Bose–Bose mixture on the dice lattice at filling 1/4 + 1/4

Each site of the infinite dice lattice (a triangular array of A sites, with a B site in every triangle joined to its corners) holds any number of bosons a and b, with n = n_a + n_b. An A site (1/3 of all) has 6 neighbours, and a B site has 3 neighbours.
H = −Σ_⟨ij⟩ K_ij + Σ u_i, with K_ij = a_i†a_j + b_i†b_j + h.c. and u = 2n_a(n_a − 1) + 2n_b(n_b − 1) − n_a n_b.
Bound e, the lowest energy per site at mean density ⟨n_a⟩ = 1/4 and ⟨n_b⟩ = 1/4.

Bounds are rounded outwards (lower ones down, upper ones up). Gaps come from the printed numbers.

Anderson's bound writes H as a sum of overlapping cluster Hamiltonians h, each at least its lowest level. A chemical potential handles the density: replacing u by v = u + 4.5n shifts e by 2.25. Each h conserves N = Σ n, so small N can be diagonalized (levels at or near the minimum are rounded down, to certified floors). For the tail of large N, h is bounded by a sum of one-site floors, since ±K_ij ≤ n_i + n_j, and minimizing over the composition gives u ≥ ¾n² − 2n.
A bond, from A to B, has h = −K₁₂ + (1/6)v₁ + (1/3)v₂. On |0, ab⟩, |b, a⟩, |a, b⟩, |ab, 0⟩ it is [8/3, −1, −1, 0; −1, 9/4, 0, −1; −1, 0, 9/4, −1; 0, −1, −1, 4/3]. For N = 0…5 the lowest levels, with their (N_a, N_b), are 0, 0.057 (1, 0), −0.0001 (1, 1), 0.346 (2, 1), 0.579 (2, 2), 1.233 (3, 2). For whole n the floor is 0.125n² − (7/12)n ≥ 0.6n − 67/24 on A and 0.25n² − (1/6)n ≥ 0.6n − 8/15 on B, so h ≥ 0.6N − 3.325, which is at least 0.275 from N = 6 on. So e ≥ −2.25 + 2 × (−0.0001) ≥ −2.251.

Trial states bound e from above. The best Gutzwiller product of one-site states that was found has probabilities P(0), P(1), … ≈ 0.463, 0.379, 0.133, 0.023, 0.002, <0.001, … with |⟨a⟩| = 0.59 and |⟨b⟩| = 0.59 on A, and 0.670, 0.276, 0.049, 0.005, <0.001, … with |⟨a⟩| = 0.44 and |⟨b⟩| = 0.44 on B. From its unrounded amplitudes, on-site energy 0.06 and hopping −2.06 give e ≤ −2.000. Products of clusters of 2 and 1 sites, holding 1/6 of the bonds, give −2.002.

In the table, a cluster's bonds first have equal weights within a class, each with its share of its ends. Then each u, n_a, n_b and bond gets its own weight. The chemical potential is optimized for every entry. Sectors up to the listed N are certified one by one, on symmetric states, which hold the lowest level by Perron–Frobenius. Gaps from the reweighted bounds to −2.002 are relative to T = 2.06, the size of the hopping energy in the cluster product.
clusters | sites | N ≤ | states in the largest sector | e ≥ (equal) | e ≥ (reweighted) | gap | seconds
bonds | 2 | 18 | 100 | −2.251 | −2.251 | 12% | 0.7
pairs of adjacent bonds | 3, 3 | 10 | 225 | −2.214 | −2.202 | 9.7% | 2
4-rings | 4 | 15 | 5200 | −2.162 | −2.162 | 7.8% | 8

At the optimum the 4-site cluster has N = 2 and 4 with weights 0.89 and 0.11. Thus −2.162 ≤ e ≤ −2.002.

With the hopping scaled by s, using reweighted pairs of adjacent bonds:
s | e ≥ | Gutzwiller e ≤
1/4 | −0.628 | −0.514
1/2 | −1.147 | −0.988
3/4 | −1.673 | −1.489
5/4 | −2.731 | −2.518
3/2 | −3.261 | −3.038
2 | −4.321 | −4.086
As e is concave in s, the true hopping energy at s = 1 is at least (−4.321 + 2.002)/1 = −2.319 and at most (−2.002 + 0.628)/0.75 = −1.832.